Bounds on the charge gap of 1,2,4,5-tetramethylenebenzene in the Pariser–Parr–Pople model

The molecule is C₁₀H₁₀, with the SMILES [CH2]C1=CC(=C)C(=C)C=C1[CH2]. Its 10 carbons, numbered in that order, have one π orbital each, and the 10 bonds are 1–2–3–4–5, 6–7, 8–9–10, 2–9, 4–6 and 6–8. The Hamiltonian is H = −t Σ hᵢⱼ + U Σ nᵢ↑nᵢ↓ + Σ Vᵢⱼ(nᵢ − 1)(nⱼ − 1), where hᵢⱼ = Σσ (c†ᵢσ cⱼσ + h.c.) hops along a bond. Here t = 2.4 eV and U = 11.26 eV. The geometry is idealized as flat, with bonds of 1.4 Å, regular rings and radial bonds from the rings. The last sum has each pair of atoms once. At r Å apart, Vᵢⱼ is Ohno's form U/√(1 + (Ur/14.4)²) rounded to 0.01 eV, which at the shortest distances gives 7.59 eV at 1.40 Å, 5.25 eV at 2.425 Å and 4.68 eV at 2.80 Å.

E(N) is the lowest energy of this finite lattice model with N π electrons and any spin. We bound Δ = E(11) + E(9) − 2E(10), the model's ionization energy less its electron affinity.

Bounds are rounded outwards (lower ones down, upper ones up). Differences and percentages come from the printed numbers.

The Hückel levels are ±5.527, ±3.883, ±3.127, ±1.483 and 0 (twice) eV, so 10 free electrons leave an open shell, with two in the two orbitals at 0 eV. The interaction alone is least for occupations such as 1111111110, 1111111111 and 2111111111, with 9, 10 and 11 electrons. The graph is bipartite, so particle–hole symmetry gives E(11) = E(9) + 11.26 eV.

energy | N = 9 | N = 10 | N = 11 | second difference
free electrons | −28.040 | −28.040 | −28.040 | 0.000
least interaction energy | 0 | 0 | 11.26 | 11.26
best determinant found (upper bounds) | −20.809 | −18.933 | −9.549 | 7.508
Lanczos vector (upper bounds) | −22.095 | −20.018 | −10.835 | 7.106

The Lanczos vectors have spins 1/2, 0 and 1/2. To prove Δ > 0, lower bounds on E(9) and E(11) must add up to more than 2×(−20.018) = −40.036 eV. For each N we minimize ⟨H⟩ over moments for which ⟨A†B⟩ is a positive semidefinite matrix and ⟨A†(Σnᵢ − N)⟩ = 0, averaging over the four permutations of the atoms that preserve H, and verify the dual solution in interval arithmetic. For N = 9 and 11 every multiplet has a member with total Sᶻ = ½, so that is fixed too. Rung 0 draws A and B from 1, cᵢσ, nᵢ, nᵢ↑nᵢ↓, cᵢ↑cᵢ↓ and the spins Sᵢ, and each later rung adds a family, all together with adjoints, spin-rotated images and i ↔ j.

rung | added | most moments | seconds | E(9) ≥ | E(10) ≥ | E(11) ≥ | Δ ≥ | Δ ≤
0 | – | 183 | 0.6 | −29.445 | −28.040 | −18.185 | −7.594 | 23.150
1 | nᵢ↓cᵢ↑ on the 10 atoms | 259 | 0.7 | −26.639 | −24.062 | −15.379 | −1.982 | 15.194
2 | c†c and cc on all 45 pairs (the D, Q and G conditions) | 2179 | 117 | −22.860 | −20.493 | −11.600 | 5.576 | 8.056
3 | Sᶻᵢcⱼ↑ + S⁻ᵢcⱼ↓ on the 10 bonds | 2355 | 110 | −22.850 | −20.403 | −11.590 | 5.596 | 7.876
4 | nᵢcⱼ↑ on the 10 bonds | 2676 | 152 | −22.804 | −20.342 | −11.544 | 5.688 | 7.754
5 | c†ⱼ↓cᵢ↑cᵢ↓ on the 10 bonds | 3114 | 156 | −22.778 | −20.315 | −11.518 | 5.740 | 7.700
6 | Sᶻᵢcₖ↑ + S⁻ᵢcₖ↓ on the 14 pairs i, k two bonds apart | 3993 | 199 | −22.720 | −20.284 | −11.460 | 5.856 | 7.638

Rung 2 is the first to prove Δ > 0. By the last, 10 electrons are favoured over both 9 and 11 for every chemical potential between −20.018 + 22.720 = 2.702 and −11.460 + 20.018 = 8.558 eV. The last brackets on the three energies are 0.625, 0.266 and 0.625 eV wide, which makes that on Δ 1.782 eV wide, or 25% of the trial states' |Δ|.

Rung 4 gives these bounds when it is told less about the sector.

rung 4 with | E(9) ≥ | E(10) ≥ | E(11) ≥ | Δ ≥ | Δ ≤
no condition on Sᶻ | −22.960 | −20.342 | −11.700 | 5.376 | 7.754
only ⟨Σnᵢ⟩ = N | −22.973 | −20.342 | −11.713 | 5.350 | 7.754

These are some of the last rung's uncertified moments, with the symmetry-averaged trial states' in brackets.

moment | N = 9 | N = 10 | N = 11
⟨n₁⟩ | 0.816 (0.812) | 1.000 (1.000) | 1.184 (1.188)
⟨n₂⟩ | 1.002 (1.025) | 1.000 (1.000) | 0.998 (0.975)
⟨n₃⟩ | 0.863 (0.828) | 1.000 (1.000) | 1.137 (1.172)
Σ⟨nᵢ↑nᵢ↓⟩ | 1.266 (1.417) | 1.572 (1.609) | 2.266 (2.417)

For the plain Hubbard model on the same graph, in units of t, rung 3 gives:

model | E(9) | E(10) | E(11) | Δ ≥ | trial Δ | Δ ≤
Hubbard, U = 1t | [−9.924, −9.885] | [−9.607, −9.571] | [−8.924, −8.885] | 0.294 | 0.372 | 0.444
Hubbard, U = 2t | [−8.636, −8.468] | [−7.970, −7.866] | [−6.636, −6.468] | 0.460 | 0.796 | 1.004
Hubbard, U = 4t | [−7.030, −6.546] | [−5.674, −5.468] | [−3.030, −2.546] | 0.876 | 1.844 | 2.256